Positive kernels for the spin-½ chain with XX couplings 3/(4r² − 1)

Each site n ∈ ℤ has a spin Sₙ of length ½ (ħ = 1), and

H = Σₙ Σᵣ J(r) (SˣₙSˣₙ₊ᵣ + SʸₙSʸₙ₊ᵣ),

with J(r) = 3/(4r² − 1) for every r ≥ 1. Bound the ground-state energy per site, e, with no cut-off on the range.

Bounds are rounded outwards (lower ones down, upper ones up), and each term of a lower bound, such as the self-energy, is rounded down. Gaps and percentages come from the printed numbers.

For a block of ℓ adjacent spins with total spin T, let Q(ℓ) = (Tˣ)² + (Tʸ)² ≥ 0. Summed over positions, it holds each pair at distance r < ℓ with weight 2(ℓ − r), and each [(Sˣₙ)² + (Sʸₙ)²] with weight ℓ. Since J = 1, 1/5, 3/35, 1/21, 1/33, 3/143, … is convex, the numbers a(ℓ) = [J(ℓ − 1) − 2J(ℓ) + J(ℓ + 1)]/2 are positive: a(4) = 4/385, a(5) = 4/1001, a(6) = 4/2145, a(7) ≈ 0.000987, …. Per site, the sum of a(ℓ)Q(ℓ) over ℓ ≥ 4 is ½G(0) [(Sˣₙ)² + (Sʸₙ)²] + Σᵣ G(r) [SˣₙSˣₙ₊ᵣ + SʸₙSʸₙ₊ᵣ], where G equals J for r ≥ 3 and continues inwards along a straight line, G(2) = 13/105, G(1) = 17/105 and G(0) = 1/5. G is called a positive kernel because this operator is nonnegative. Odd blocks have half-integer spin and Q ≥ 1/2, so it is even at least (1/2)[a(5) + a(7) + …] ≥ 0.0028.

Taking that operator out of H leaves J − G = 88/105 at r = 1 and 8/105 at r = 2, and the self-energy −(1/10) [(Sˣₙ)² + (Sʸₙ)²] = −1/20. Apart from that constant, this is the sum of the translates of

K = (44/105) (Sˣ₁Sˣ₂ + Sʸ₁Sʸ₂ + Sˣ₂Sˣ₃ + Sʸ₂Sʸ₃) + (8/105) (Sˣ₁Sˣ₃ + Sʸ₁Sʸ₃),

and so at least K's lowest level per site. The sectors of K begin at (2 − 18√3)/105 ≈ −0.2779 for total Sᶻ = ±½ (3 states) and 0 for ±3/2 (1). So e ≥ −0.2779 − 0.05 + 0.0028 = −0.3251.

A matrix-product state of bond dimension 24, with blocks of over 49 spins bounded piecewise by Cauchy–Schwarz, gives e ≤ −0.2898. It has ⟨Q(4)⟩ = 0.51, ⟨Q(5)⟩ = 0.68, ⟨Q(6)⟩ = 0.63, ⟨Q(7)⟩ = 0.77 and ⟨Q(12)⟩ = 0.93. Its Σ a(ℓ)[⟨Q(ℓ)⟩ − min Q(ℓ)] over 4 ≤ ℓ ≤ 49 is 0.0088, which is 25% of the gap from −0.2898 down to −0.3251.

Using only blocks with ℓ ≥ 6 gives G(0), …, G(4) ≈ 0.0769, 0.0676, 0.0583, 0.04895, 0.0396, so J − G ≈ 0.9324, 0.1417, 0.0368, 0.0080. Sharing each remaining term unevenly among its copies on five spins gives

K = 0.2 (Sˣ₁Sˣ₂ + Sʸ₁Sʸ₂) + 0.2662 (Sˣ₂Sˣ₃ + Sʸ₂Sʸ₃) + 0.2662 (Sˣ₃Sˣ₄ + Sʸ₃Sʸ₄) + 0.2 (Sˣ₄Sˣ₅ + Sʸ₄Sʸ₅) + 0.1 (Sˣ₁Sˣ₃ + Sʸ₁Sʸ₃) − 0.0583 (Sˣ₂Sˣ₄ + Sʸ₂Sʸ₄) + 0.1 (Sˣ₃Sˣ₅ + Sʸ₃Sʸ₅) + 0.0184 (Sˣ₁Sˣ₄ + Sʸ₁Sʸ₄) + 0.0184 (Sˣ₂Sˣ₅ + Sʸ₂Sʸ₅) + 0.008 (Sˣ₁Sˣ₅ + Sʸ₁Sʸ₅).

The sectors of K begin at −0.2873 for total Sᶻ = ±½, −0.209 for ±3/2 and 0 for ±5/2. So e ≥ −0.2873 − 0.0193 (self-energy) + 0.0008 (odd blocks) − 0.0001 (rounding of the couplings) = −0.3059.

Below, couplings that fit in a cluster are bounded by minimizing over density matrices with equal left and right marginals. The longer ones are each set to their least value, −0.5 J(r), or absorbed in a kernel that equals J at those distances. It is the straight line, or an optimized one that may hold any squares of weighted sums of 25 adjacent spins and reweight the odd blocks. A gap is the distance to −0.2898 as a fraction of |e| ≈ 0.2898.

spins | ΣJ beyond the cluster | bond by bond | gap | straight line | gap | optimized | gap | its time
3 | 0.30 | −0.458 | 58% | −0.3251 | 12% | −0.324 | 12% | 0.1 s
4 | 0.21 | −0.445 | 54% | −0.324 | 12% | −0.324 | 12% | 0.1 s
5 | 0.17 | −0.384 | 33% | −0.3055 | 5.4% | −0.305 | 5.2% | 0.1 s
6 | 0.14 | −0.379 | 31% | −0.3051 | 5.3% | −0.305 | 5.2% | 0.2 s
7 | 0.12 | −0.354 | 22% | −0.2987 | 3.1% | −0.2984 | 3.0% | 0.4 s
8 | 0.10 | −0.352 | 21% | −0.2985 | 3.0% | −0.2984 | 3.0% | 2 s

Altogether −0.2984 ≤ e ≤ −0.2898. The lower bound comes from the table's optimized entry for eight spins, by a separate certificate that is not printed. On eight spins the optimized kernel leaves a gap of 0.0086, 7.2 times smaller than the 0.0622 from bounding far bonds one by one. The kernels there, and the uncertified means of SˣₙSˣₙ₊ᵣ + SʸₙSʸₙ₊ᵣ, are:

r | J | straight-line G | optimized G | mean with the optimized G | in the trial state
0 | – | 0.032 | 0.031 | – | –
1 | 1.0 | 0.029 | 0.029 | −0.325 | −0.316
2 | 0.20 | 0.027 | 0.027 | 0.188 | 0.177
3 | 0.086 | 0.024 | 0.024 | −0.174 | −0.147
4 | 0.048 | 0.022 | 0.022 | 0.155 | 0.119
5 | 0.030 | 0.019 | 0.020 | −0.174 | −0.107
6 | 0.021 | 0.017 | 0.017 | 0.188 | 0.094
7 | 0.015 | 0.014 | 0.015 | −0.325 | −0.087